Ground-state bootstrap of a Kerr oscillator with two- and three-photon driving

A bosonic mode a has, with no cut-off on the number of quanta,
  H = a†²a² − a†a − 0.25(a†² + a²) − 0.25(a†³ + a³) + 0.25(a†²a + a†a²).
Bound its lowest eigenvalue E₀ on both sides.

Bounds, including derived ones, are rounded outwards (lower ones down, upper ones up). Widths, growth factors and percentages come from the printed numbers, and keep two significant digits.

Means are taken in a ground state, averaged over complex conjugation, so they are real. The equation of motion is
  [a, H] = 2a†a² − 0.75a†² + 0.5a†a + 0.25a² − 0.5a† − a
For y(m, n) = ⟨a†ᵐaⁿ⟩, stationarity is the recursion
  2(m − n) y(m + 1, n + 1) + 0.75n y(m + 2, n − 1) + 0.25(m − 2n) y(m + 1, n) + 0.25(2m − n) y(m, n + 1) − 0.75m y(m − 1, n + 2) + 0.5n y(m + 1, n − 1) + (m − n)(m + n − 2) y(m, n) − 0.5m y(m − 1, n + 1) + 0.75n(n − 1) y(m + 1, n − 2) − 0.25n(n − 1) y(m, n − 1) + 0.25m(m − 1) y(m − 1, n) − 0.75m(m − 1) y(m − 2, n + 1) + 0.25n(n − 1) y(m, n − 2) − 0.25m(m − 1) y(m − 2, n) + 0.25n(n − 2)(n − 1) y(m, n − 3) − 0.25m(m − 2)(m − 1) y(m − 3, n) = 0
Some of its first cases, as ⟨[O, H]⟩ = 0, are
  O = a: 2⟨a†a²⟩ − 0.5⟨a²⟩ + 0.5⟨a†a⟩ − 1.5⟨a⟩ = 0
  O = a²: 4⟨a†a³⟩ + 0.5⟨a³⟩ − 0.5⟨a†a²⟩ − ⟨a†a⟩ − ⟨a⟩ − 0.5 = 0
  O = a†a²: 2⟨a†²a³⟩ + 0.75⟨a⁴⟩ − 1.5⟨a†a³⟩ + 0.75⟨a†²a²⟩ + 0.5⟨a³⟩ − 1.5⟨a²⟩ + 0.5⟨a†a⟩ − 0.5⟨a⟩ = 0
  O = a³: 6⟨a†a⁴⟩ + 0.75⟨a⁴⟩ + 1.5⟨a†a³⟩ − 2.25⟨a†²a²⟩ + 3⟨a³⟩ − 1.5⟨a†a²⟩ + 1.5⟨a²⟩ − 4.5⟨a†a⟩ − 1.5⟨a⟩ − 1.5 = 0
No operator lowers the ground energy, so ⟨O†[H, O]⟩ ≥ 0:
  O = a: −2⟨a†²a²⟩ + 0.75⟨a³⟩ − 0.75⟨a†a²⟩ + 0.5⟨a²⟩ + ⟨a†a⟩ ≥ 0
  O = a†: 2⟨a†²a²⟩ − 0.75⟨a³⟩ + 0.75⟨a†a²⟩ − 0.5⟨a²⟩ + 3⟨a†a⟩ + ⟨a⟩ − 1 ≥ 0
  O = a†a: 2.25⟨a³⟩ − 0.25⟨a†a²⟩ + ⟨a²⟩ ≥ 0
  O = a²: −4⟨a†³a³⟩ + 1.5⟨a†a⁴⟩ − 1.5⟨a†²a³⟩ + ⟨a†a³⟩ + 1.5⟨a³⟩ − 0.5⟨a†a²⟩ + 0.5⟨a²⟩ ≥ 0
  O = a†²: 4⟨a†³a³⟩ − 1.5⟨a†a⁴⟩ + 1.5⟨a†²a³⟩ − ⟨a†a³⟩ + 24⟨a†²a²⟩ − 4.5⟨a³⟩ + 7.5⟨a†a²⟩ − 2.5⟨a²⟩ + 24⟨a†a⟩ + 6⟨a⟩ ≥ 0

A product of two consecutive integers is nonnegative, so it may be subtracted:
  H − 0.453(a†a − 1)(a†a − 2) − 0.00599(a†a − 2)(a†a − 3) = 0.54101a†²a² − 0.25(a†³ + a³) + 0.25(a†²a + a†a²) − 0.25(a†² + a²) − 0.07004a†a − 0.94194
This equals −1.6 + v†Gv, where the positive pivots of G's Gaussian elimination show that it is a sum of squares:
  v = (a², a†a, a, a†, 1), G = [0.39001, 0, 0.226, −0.25, −0.103; 0, 0.151, −0.0092, 0.0332, −0.262; 0.226, −0.0092, 0.13396, −0.147, −0.0426; −0.25, 0.0332, −0.147, 0.169, 0.0094; −0.103, −0.262, −0.0426, 0.0094, 0.48906], pivots ≈ 0.39, 0.15, 0.0024, 0.0014, 0.0060
So E₀ ≥ −1.6. With squares only, the optimum has ⟨(a†a − 1)(a†a − 2)⟩ = −0.17, which no whole number of quanta allows. Imposing (a†a − 1)(a†a − 2) ≥ 0 and (a†a − 2)(a†a − 3) ≥ 0, chosen near the mean number of quanta that diagonalization gives, closes 20% of its distance from the best upper bound found below.

By themselves, squares O†O with O above degree 2 add nothing, since their leading terms can't cancel. They count in the rows that impose both ⟨O†O⟩ ≥ 0 and ⟨O†[H, O]⟩ ≥ 0, which do not use the products. The table has the least and greatest ⟨H⟩ that the constraints allow, for all O up to a degree, from exactly checked semidefinite duals. The width between them is relative to 0.646, the best upper bound's gain over the best coherent state, whose energy is about −0.720.

constraints | free moments | lower | upper | width | seconds
squares only | 8 | −1.635 | none | — | 0.01
squares and such products | 8 | −1.582 | none | — | 0.02
both, degree 2 | 8 | −1.635 | −0.253 | 2.1 | 0.03
both, degree 3 | 11 | −1.381 | −0.574 | 1.2 | 0.06
both, degree 4 | 14 | −1.365842868 | −1.36512 | 0.0011 | 0.1
both, degree 5 | 17 | −1.365842830 | −1.365842813 | 2.6×10⁻⁸ | 0.2

A trial state with 70 oscillator states gives E₀ ≤ −1.365842829. With constraints left out at degree 4, each bound's distance from the opposite end of the best interval, [−1.365842830, −1.365842829], grows by the factor in brackets:

restriction | lower | upper
O above degree 2 only annihilates | −1.501 (×3.5×10⁶) | −0.566 (×1100)
O above degree 2 has at most one creation operator | −1.385 (×4.9×10⁵) | −1.338 (×39)
⟨O†[H, O]⟩ ≥ 0 only to degree 3, stationarity kept | −1.365842908 (×2.0) | −1.352 (×19)
⟨O†O⟩ only to degree 3 | −1.379 (×3.4×10⁵) | −0.763 (×830)

With ⟨H⟩ at most the trial state's energy, the constraints bound other means, beside uncertified values.

mean of | certified at degree 4 | an optimum with squares only
a†a | [1.23527, 1.23528] | 1.64
a†²a² | [0.61306, 0.61308] | 1.11
a† + a | [−1.19664, −1.19663] | −0.86
a†² + a² | [0.57311, 0.57313] | 0.52

The best coherent state, rounded to a = −0.8 − 0.7i, gives E₀ ≤ −0.712. On the Fock states |1⟩, |2⟩, |3⟩, |4⟩, |5⟩,
  H = [−1, 0.25√2, −0.25√6, −0.5√6, 0; 0.25√2, 0, 0.5√3, −0.5√3, −0.5√15; −0.25√6, 0.5√3, 3, 1.5, −0.5√5; −0.5√6, −0.5√3, 1.5, 8, √5; 0, −0.5√15, −0.5√5, √5, 15],
and the vector (1, −0.4, 0.18, 0.08, −0.04) gives E₀ ≤ −1.343. The ratio ⟨a†²a²⟩/⟨a†a⟩² is in [0.4017, 0.4018], so the number distribution is narrower than Poisson's.